Bounds on ground-state correlations in the Emery model on the CuO₂ plane

Spin-½ holes move on an infinite two-dimensional lattice with sites A, B and C in each cell. A is copper, and the rest oxygen. Each cell's bonds, with the far end's cell offset in brackets, are A–B, A–C, B–A(1,0), C–A(0,1). Coordination numbers are 4 for A, and 2 for B and C.

  H = Σ_bonds [−t T_ij + V n_i n_j] + Σ_sites [U d_i + ε n_i],

with T_ij = Σ_σ (c†_iσ c_jσ + h.c.), n_i = n_i↑ + n_i↓ and d_i = n_i↑ n_i↓. Here t = 1 and V = 0.5; U = 10, ε = 0 on A; U = 0, ε = 3 on B and C. There are n = 1/2 holes per site, or 3/2 per cell, and e is the ground-state energy per site. What can be proved about ⟨n(B00)⟩ and ⟨d(A00)⟩ and about other local means, in any ground state averaged over the translations and point symmetries of H? Sites are named by position, so B10 is site B of cell (1,0).

Bounds and proved ranges are rounded outwards (lower ends down, upper ends up), and a tiny safety margin can shift even round values. Percentages and ratios come from the printed numbers.

Averaging also over spin rotations changes none of the means bounded here. The state's expectation values (moments) have the given density, and obey four more kinds of constraint. Minimizing and maximizing a mean over all symmetric moments that do so is a semidefinite program, whose dual certifies the range.

Positivity: ⟨O†O⟩ ≥ 0 for every O on one bond, and for all linear combinations of the following. Operators are taken from windows: those of radius 0 to 3, counted in bonds, around the site B00 hold 1, 3, 9 and 15 sites. The largest supplies c_i; b_i. That of radius 2 supplies S_i; {n_i, n_i²}; c_i c_i; c†_i c_j; c_i c_j; ñ_i c_j; S_i c_j; c†_i c_j c_j; S_i S_j. Here a pair i, j is a bond; ñ_i = n_i − 1; b_iσ = (2n_i,−σ − 1)c_iσ; S is the spin. Adjoints and all spin components are included. These involve 674 moments and give e ≥ −0.013.

Energy: a ground state lies below every trial state. Uncorrelated sites, filled at random so as to minimize just the on-site terms, have energy 2/3. A Hartree–Fock state (local spins up to 0.35, a net spin of 0.08 per site) gives e ≤ 0.168. Separate strips holding 15/16 of the bonds, in matrix-product states of bond dimension 120, give e ≤ 0.096. So the moments' energy is held below 0.096.

Stationarity: ⟨[H, O]⟩ = 0 for every number-conserving O. A search among O of low degree gave nine independent equations with no new moments, raising the bound to −0.012. An example follows. We write X_ij = Σ_σ (c†_iσ c_jσ + h.c.) n_i,−σ.
O = Σ_σ c†_iσ c_jσ − h.c., with i = B10, j = A10, gives after merging equivalent terms
  −2⟨n(A10)⟩ + 2⟨n(B10)⟩ + 3⟨T(A10,B10)⟩ − 9.5⟨X(A10,B10)⟩ − 0.5⟨X(B10,A10)⟩ + 2⟨T(B10,C10)⟩ − ⟨T(A10,A20)⟩ + ⟨T(B00,B10)⟩ − ⟨n(B10) T(A10,C10)⟩ + 0.5⟨n(A10) T(B10,A20)⟩ − 0.5⟨n(B00) T(A10,B10)⟩ = 0.
Without stationarity, the moments found at the lowest and highest ⟨n(B00)⟩ make it −2.14 and 1.90.

Stability: the state is a ground state of H − μN for some chemical potential μ, so ⟨O†[H − μN, O]⟩ ≥ 0. This is imposed for linear combinations of one-site operators from the window of radius 2. Since μ is unknown, they have to conserve N. For Hermitian O it is the sum rule ⟨[O, [H, O]]⟩ ≥ 0:
  O = d(B00) gives 2⟨X(B00,A00)⟩ ≥ 0;
  O = n(B00) gives 2⟨T(A00,B00)⟩ ≥ 0.

The table has the proved ranges as constraints are added, and then as some are weakened again.
constraints | ⟨n(B00)⟩ | ⟨d(A00)⟩ | seconds
single bonds and energy | 0.149 to 0.606 | 0.000 to 0.269 | <0.1
positivity and energy | 0.235 to 0.471 | 0.000 to 0.141 | 4
+ stationarity | 0.298 to 0.396 | 0.020 to 0.086 | 3
+ stability | 0.298 to 0.396 | 0.020 to 0.086 | 3
all four, with the mean-field ceiling 0.168 | 0.283 to 0.420 | 0.010 to 0.108 | 3
no energy ceiling | 0.134 to 0.751 | 0.000 to 0.494 | 3
no energy ceiling and no stability | 0.052 to 0.751 | 0.000 to 0.627 | 3
For ⟨n(B00)⟩, stationarity narrows the range by 58%. With no ceiling it is 6.3 times as wide, and there stability cuts 12% of the range. For ⟨d(A00)⟩, stationarity narrows the range by 53%. With no ceiling it is 7.5 times as wide, and there stability cuts 21% of the range.

With all constraints, and P_ij = c†_i↑ c†_i↓ c_j↓ c_j↑ + h.c., the proved ranges are these, beside uncertified values.
mean | bonds apart | proved range | best trial state | mean field
⟨n(B00)⟩ | 0 | 0.298 to 0.396 | 0.332 | 0.332
⟨n(A00)⟩ | 0 | 0.708 to 0.903 | 0.835 | 0.836
⟨d(A00)⟩ | 0 | 0.020 to 0.086 | 0.041 | 0.065
⟨d(B00)⟩ | 0 | 0.003 to 0.101 | 0.025 | 0.026
⟨T(A00,B00)⟩ | 1 | 0.580 to 0.763 | 0.641 | 0.644
⟨T(B00,C00)⟩ | 2 | −0.005 to 0.473 | 0.290 | 0.348
⟨T(B00,B10)⟩ | 2 | −0.035 to 0.669 | 0.306 | 0.355
⟨T(A00,A10)⟩ | 2 | −0.182 to 0.467 | 0.091 | 0.013
⟨S(A00)·S(B00)⟩ | 1 | −0.126 to −0.028 | −0.078 | −0.051
⟨S(A00)·S(A10)⟩ | 2 | −0.406 to 0.250 | −0.031 | 0.110
⟨S(B00)·S(B10)⟩ | 2 | −0.165 to 0.161 | −0.008 | −0.010
⟨S(B00)·S(C00)⟩ | 2 | −0.148 to 0.136 | −0.007 | −0.010
⟨n(A00) n(B00)⟩ | 1 | 0.127 to 0.276 | 0.226 | 0.220
⟨n(B00) n(B10)⟩ | 2 | 0.000 to 0.438 | 0.092 | 0.091
⟨n(A00) n(A10)⟩ | 2 | 0.406 to 0.870 | 0.698 | 0.697
⟨P(A00,B00)⟩ | 1 | −0.025 to 0.097 | 0.033 | 0.047

The sign of the spin correlation is antiferromagnetic for ⟨S(A00)·S(B00)⟩, and left open for ⟨S(A00)·S(A10)⟩, ⟨S(B00)·S(B10)⟩ and ⟨S(B00)·S(C00)⟩. The ranges prove, for instance, ⟨n(A00)⟩ > ⟨n(B00)⟩. They exclude none of the mean-field values. The energy itself is known to 19% of the 0.571 gained over the uncorrelated sites: −0.012 ≤ e ≤ 0.096.